Density-matrix conditions for a seven-site cluster with 11 bonds in the attractive Hubbard model

The seven sites have one orbital each, and the 11 bonds are 1–2–3–4–5–6, 1–4, 1–5, 1–6, 1–7, 3–7 and 4–7. The Hamiltonian is H = −t Σ hᵢⱼ + U Σ nᵢ↑nᵢ↓, where hᵢⱼ = Σσ (c†ᵢσ cⱼσ + h.c.) hops along a bond. Here t = 1 and U = −6, so energies are in units of t.

We bound E₀, the lowest energy of this finite lattice model with seven electrons and any spin, by minimizing ⟨H⟩ under conditions that every two-electron density matrix obeys. The dual solutions are verified in interval arithmetic.

Bounds are rounded outwards (lower ones down, upper ones up, after a tiny safety margin that can shift even round values). Gaps, gains and their percentages come from the printed numbers.

The one-electron levels are −3.384, −1.317, −0.380, 0.462, 0.678, 1.629 and 2.312, so seven free electrons leave an open shell, with one in the orbital at 0.462. The best determinant found gives E₀ ≤ −22.436 and a Lanczos vector of spin 1/2 over 1225 determinants gives E₀ ≤ −23.350, a correlation energy of 0.914.

Averaged over spin rotations, the one- and two-electron density matrices have 665 distinct entries, which fix ⟨H⟩ and are tied by ⟨Σnᵢ⟩ = 7 and ⟨c†c(Σnᵢ − 7)⟩ = 0. Condition D asks for ⟨A†A⟩ ≥ 0 for every combination A of products cc, which gives blocks of 28 singlet and 21 triplet pairs. Alone, it lets all 21 electron pairs take the ground state of two electrons with the one-body terms divided by 6. That energy is at least −6.0716 for a singlet and −0.7835 for a triplet, so E₀ ≥ 21×(−6.0716) = −127.5036. This puts 3.12 electrons in one orbital.

Q does the same for c†c†, and G for c†c less a constant, with 49 charge and 49 spin operators. T1 and T2 ask for ⟨A†A + AA†⟩ ≥ 0 with A made of ccc or of c†cc, in which three-electron terms cancel; T2 has 343 spin-½ and 147 spin-3/2 operators.

conditions | largest block | seconds | E₀ ≥ | gap/correlation energy
DQ | 28 | 0.1 | −126.001 | 11231%
DG | 49 | 0.3 | −25.528 | 238%
DQG | 49 | 0.3 | −25.407 | 225%
DQG + T1 | 112 | 0.8 | −25.203 | 203%
DQG + T2 terms within a bond | 73 | 0.4 | −25.390 | 223%
DQG + T2 terms on any two sites | 133 | 0.7 | −25.167 | 199%
DQG + T1 + T2 | 343 | 14 | −25.013 | 182%
DQG at Sᶻ = ½, without the spin average | 97 | 8.1 | −24.113 | 83%

The optima found violate the missing conditions by these lowest eigenvalues, for A with a unit vector of coefficients over distinct products of spin orbitals.

optimum | Q (singlet, triplet) | G (charge, spin) | T1 (spin ½, 3/2) | T2 (spin ½, 3/2)
D | −1.4, −1.4 | −5.7, −7.8 | −1.8, −1.8 | −7.8, −7.8
DQ | imposed | ≈ 0, −2.5 | −0.50, −0.50 | −2.5, −2.5
DG | −0.12, −0.031 | imposed | −0.13, −0.093 | −0.17, −0.11
DQG | imposed | imposed | −0.085, −0.085 | −0.10, −0.064
DQG + T1 | imposed | imposed | imposed | −0.032, −0.025

A most violated T2 operator at the DQG optimum has 2%, 47% and 51% of its weight on one, two and three sites. Of the 0.394 that T1 and T2 gain together, T1 alone brings 52% and T2 within bonds 4%. Taking one block out of DQG lowers its unrounded bound by 100.594 for G's spin block, 0.085 for Q's singlets, 0.046 for G's charge block and 0.036 for D's singlets, and by under 0.001 for D's triplets or Q's triplets. Some of the uncertified optimal moments compare with the trial state's as follows.

moment | DQ | DQG | all five | trial state
⟨n₁⟩ | 1.000 | 0.746 | 0.746 | 0.512
⟨n₂⟩ | 1.000 | 1.577 | 1.534 | 1.786
⟨n₃⟩ | 1.000 | 0.868 | 0.911 | 0.690
⟨n₄⟩ | 1.000 | 0.870 | 0.856 | 0.907
⟨n₅⟩ | 1.000 | 0.916 | 0.900 | 0.717
⟨n₁↑n₁↓⟩ | 3.000 | 0.294 | 0.284 | 0.125
⟨n₂↑n₂↓⟩ | 3.000 | 0.745 | 0.723 | 0.838
⟨n₃↑n₃↓⟩ | 3.000 | 0.374 | 0.391 | 0.232
⟨n₄↑n₄↓⟩ | 3.000 | 0.360 | 0.347 | 0.294
⟨n₅↑n₅↓⟩ | 3.000 | 0.390 | 0.379 | 0.212
⟨h₁₂⟩ | 0.000 | 0.605 | 0.569 | 0.559
⟨h₁₄⟩ | 0.000 | 0.500 | 0.508 | 0.632
⟨h₁₅⟩ | 0.000 | 0.663 | 0.646 | 0.799
⟨h₁₆⟩ | 0.000 | 0.685 | 0.657 | 0.738
⟨h₁₇⟩ | 0.000 | 0.495 | 0.495 | 0.309
⟨S₁·S₂⟩ | 0.000 | −0.021 | −0.024 | −0.021
⟨S₁·S₄⟩ | 0.000 | −0.018 | −0.021 | −0.022
⟨S₁·S₅⟩ | 0.000 | −0.027 | −0.030 | −0.032
⟨S₁·S₆⟩ | 0.000 | −0.028 | −0.031 | −0.027
natural occupation 3 | 1.000 | 1.601 | 1.530 | 1.744
natural occupation 4 | 1.000 | 0.770 | 0.750 | 0.951
natural occupation 5 | 1.000 | 0.599 | 0.668 | 0.282

As U varies, the first three rungs give these lower bounds.

U | best determinant | trial spin | E₀ ≤ | DQ | DG | DQG | last gap/correlation energy
−4 | −17.465 | 1/2 | −18.253 | −84.001 | −19.586 | −19.475 | 155%
1 | −7.949 | 1/2 | −8.040 | −8.302 | −8.115 | −8.098 | 64%
2 | −6.257 | 1/2 | −6.620 | −7.365 | −6.888 | −6.836 | 60%
4 | −3.852 | 1/2 | −4.535 | −6.163 | −5.250 | −5.140 | 89%
8 | −2.155 | 1/2 | −2.672 | −4.805 | −3.507 | −3.390 | 139%
16 | −1.112 | 1/2 | −1.448 | −3.432 | −2.056 | −1.976 | 157%